Moment hierarchy for the spin-2 Heisenberg model on the bilayer square lattice, J = (1, 1)

Spins 2 sit on the infinite bilayer square lattice. Its 2D cell has two sites (A1, A2), and A1(1,0) is A1 shifted by (1,0) cells. Each cell's five bonds form two symmetry classes:
class 1, J₁ = 1: A1–A1(1,0), A1–A1(0,1), A2–A2(1,0), A2–A2(0,1) (in a layer, making separate nets)
class 2, J₂ = 1: A1–A2 (rungs, making dimers)
H = Σ J Sᵢ·Sⱼ counts each bond once, with ħ = 1. Bound the ground-state energy per site, e.

Bounds and proved ranges are rounded outwards (lower ends down, upper ends up), and a tiny safety margin can shift even round values. Gaps and percentages come from the printed numbers.

Let c₁, c₂ be the means of ⟨S·S⟩ over each class. Then e = 2c₁ + 0.5 c₂. Squares give a first bound. Their four-spin terms cancel by S×S = iS, and an unbonded pair is given its extreme S·S.
Let S be A1's spin, and L₁ the sum over A1(1,0), A1(−1,0), A1(0,1), A1(0,−1) and L₂ the spin of A2. For U = −11S − 2L₁ − 2L₂ + iS×(L₁ + L₂) and V = 22 + S·(L₁ + L₂),
  0 ≤ U†·U + V² = 1210 + 105S·L₁ + 105S·L₂ + 10L₁² + 20L₁·L₂ + 10L₂².
On average S·L₁ = 4c₁, S·L₂ = c₂, L₁² ≤ 72, L₁·L₂ ≤ 16 and L₂² = 6, so 420c₁ + 105c₂ ≥ −2310.
Multiplying by 0.004762 gives e ≥ −11.00022 + R, with the remainder R = −0.00004 c₁ − 0.00001 c₂. Since c₁ ≤ 4 and c₂ ≤ 4, R ≥ −0.0002. So e ≥ −11.0005.

Any state bounds e from above. These repeat a unit along the given cell vectors, perhaps with commuting or disjoint gates on top, so that interval arithmetic can evaluate them on the infinite lattice.
optimized unit | repeated by | e ≤
four unentangled spins | (1,1) (1,−1) | −10 + 10⁻⁶
four spins with 10 commuting gates exp(−iθSᶻSᶻ), one a bond, in local axes | (1,1) (1,−1) | −10.5122
four 6-site clusters | (4,0) (1,3) | −10.2559
two 6-site clusters joined by six 2-site gates | (2,0) (1,−3) | −10.3751

The matrix ⟨P†Q⟩ over any list of operators is positive semidefinite in every state. A ground state averaged over symmetries keeps its energy, so entries can be equated under translations and 16 point operations, and many vanish or coincide by spin symmetries and time reversal. Optimizing over the remaining entries, or moments, is a semidefinite program, whose dual certificate is verified in interval arithmetic. The list is centred on A1, with 1 included, and reach is the sum of an operator's sites' distances from the centre, in bonds. For example, with A1, A1(1,0), A2 as sites 0 to 2, the matrix's real part, summed over components, includes
P \ Q | S₀ | S₁ | S₂ | iS₀×S₁ | iS₀×S₂
S₀ | 6 | c₁ | c₂ | −c₁ | −c₂
S₁ | c₁ | 6 | ⟨S₁·S₂⟩ | c₁ | 0
S₂ | c₂ | ⟨S₁·S₂⟩ | 6 | 0 | c₂
iS₀×S₁ | −c₁ | c₁ | 0 | 36 − c₁ − ⟨(S₀·S₁)²⟩ | 6⟨S₁·S₂⟩ − Re⟨(S₀·S₁)(S₀·S₂)⟩
iS₀×S₂ | −c₂ | 0 | c₂ | 6⟨S₁·S₂⟩ − Re⟨(S₀·S₁)(S₀·S₂)⟩ | 36 − c₂ − ⟨(S₀·S₂)²⟩

rung | operators added (how many) | moments | e ≥ | relative gap to −10.5122 | uncertified c₁, c₂ | seconds
1 | Sᵢ to reach 1 (6) | 5 | −15.0001 | 43% | −6.00, −6.00 | <0.1
2 | Sᵢ to reach 5 (102) | 65 | −15.0001 | 43% | −6.00, −6.00 | <0.1
3 | Sᵢ·Sⱼ on bonds to reach 7 (125) | 199 | −15.0001 | 43% | −6.00, −6.00 | 0.2
4 | Sᵢ×Sⱼ on bonds to reach 5 (65) | 331 | −10.7478 | 2.2% | −4.30, −4.31 | 0.8
5 | rank-2 SᵢSⱼ on bonds to reach 5 (65) | 331 | −10.7475 | 2.2% | −4.29, −4.31 | 0.9
6 | products of spins two steps apart to reach 2 (66) | 688 | −10.6784 | 1.6% | −4.27, −4.29 | 1
7 | three-spin products to reach 3 (120) | 1385 | −10.6597 | 1.4% | −4.26, −4.28 | 4
8 | Sᵢ to reach 7 (198); Sᵢ·Sⱼ on bonds to reach 11 (305); Sᵢ×Sⱼ on bonds to reach 7 (125); rank-2 SᵢSⱼ on bonds to reach 13 (425); products of spins two steps apart to reach 4 (276) | 4593 | −10.6470 | 1.3% | −4.25, −4.28 | 130
Rank 2 is the symmetric traceless part of the tensor product, and pairs two steps apart get all three products. Three-spin products live on connected triples, as Sᵢ(Sⱼ·Sₖ) and Sᵢ·(Sⱼ×Sₖ). The levels of a two-arm star require c₁ + c₂ ≥ −10, but rungs 1, 2 and 3 have −12.00, −12.00 and −12.00. Rung 4 has −8.61.

Starting from rung 7's −10.6597, each group of operators is either dropped or extended by one shell, and the extensions' gains were used to choose rung 8:
operators | e ≥ if dropped | next reach (how many) | moments | e ≥ if extended
Sᵢ | −10.7466 | 6 (146) | 1610 | −10.6562
Sᵢ·Sⱼ on bonds | −10.6664 | 9 (205) | 1544 | −10.6597
Sᵢ×Sⱼ on bonds | −10.7186 | 7 (125) | 1632 | −10.6549
rank-2 SᵢSⱼ on bonds | −10.6597 | 7 (125) | 1632 | −10.6597
products of spins two steps apart | −10.6743 | 4 (276) | 1984 | −10.6562
three-spin products | −10.6784 | 4 (152) | 1646 | −10.6593
Dropping Sᵢ costs most, 0.0869 or 59% of that rung's gap. Of the extensions that were run, that of Sᵢ×Sⱼ on bonds gains most, 0.0048 or 3.3% of that rung's gap.

Rung 8 raises the −11.0005 worked out above to −10.6470, with a separate certificate that isn't printed. So −10.6470 ≤ e ≤ −10.5122, which is 0.5122 to 0.6470 below the unentangled state's −10. Quantum Monte Carlo on 968 sites at temperature 1/20 gives an uncertified −10.6218 ± 0.0016, 19% of the way from the lower bound to the upper. Minimizing and maximizing a mean under rung 7 and e ≤ −10.5122 bounds it too.
symmetry-averaged mean | rung 8, uncertified | best trial state | proved range
c₁ | −4.253 | −4.205 | −4.335 to −4.072
c₂ | −4.281 | −4.205 | −4.735 to −3.685
S·S on A1–A1(1,1) (2 steps) | 3.823 | not run | 3.516 to 3.971
S·S on A1–A2(1,0) (2 steps) | 3.839 | not run | 3.453 to 3.975
S·S on A1–A2(1,1) (3 steps) | −3.779 | not run | −4.101 to −3.286
S·S on A1–A1(2,1) (3 steps) | −3.722 | not run | −4.034 to −3.188
S·S on A1–A2(2,1) (4 steps) | 3.692 | not run | not run

At other values of the spin S, rung 7 and a state with commuting gates, its repeating unit and angles chosen afresh for each row, give these bounds, beside the rung's uncertified means, all divided by S²:
S | e/S² ≥ | e/S² ≤ | relative gap | c₁ | c₂ | S·S on A1–A1(1,1)
1/2 | −3.2344 | −3.0468 | 6.2% | −1.29 | −1.32 | 0.83
1 | −2.8439 | −2.7620 | 3.0% | −1.13 | −1.15 | 0.92
3/2 | −2.7231 | −2.6720 | 1.9% | −1.09 | −1.10 | 0.94
5/2 | −2.6308 | −2.6019 | 1.1% | −1.05 | −1.06 | 0.97
3 | −2.6083 | −2.5847 | 0.91% | −1.04 | −1.05 | 0.97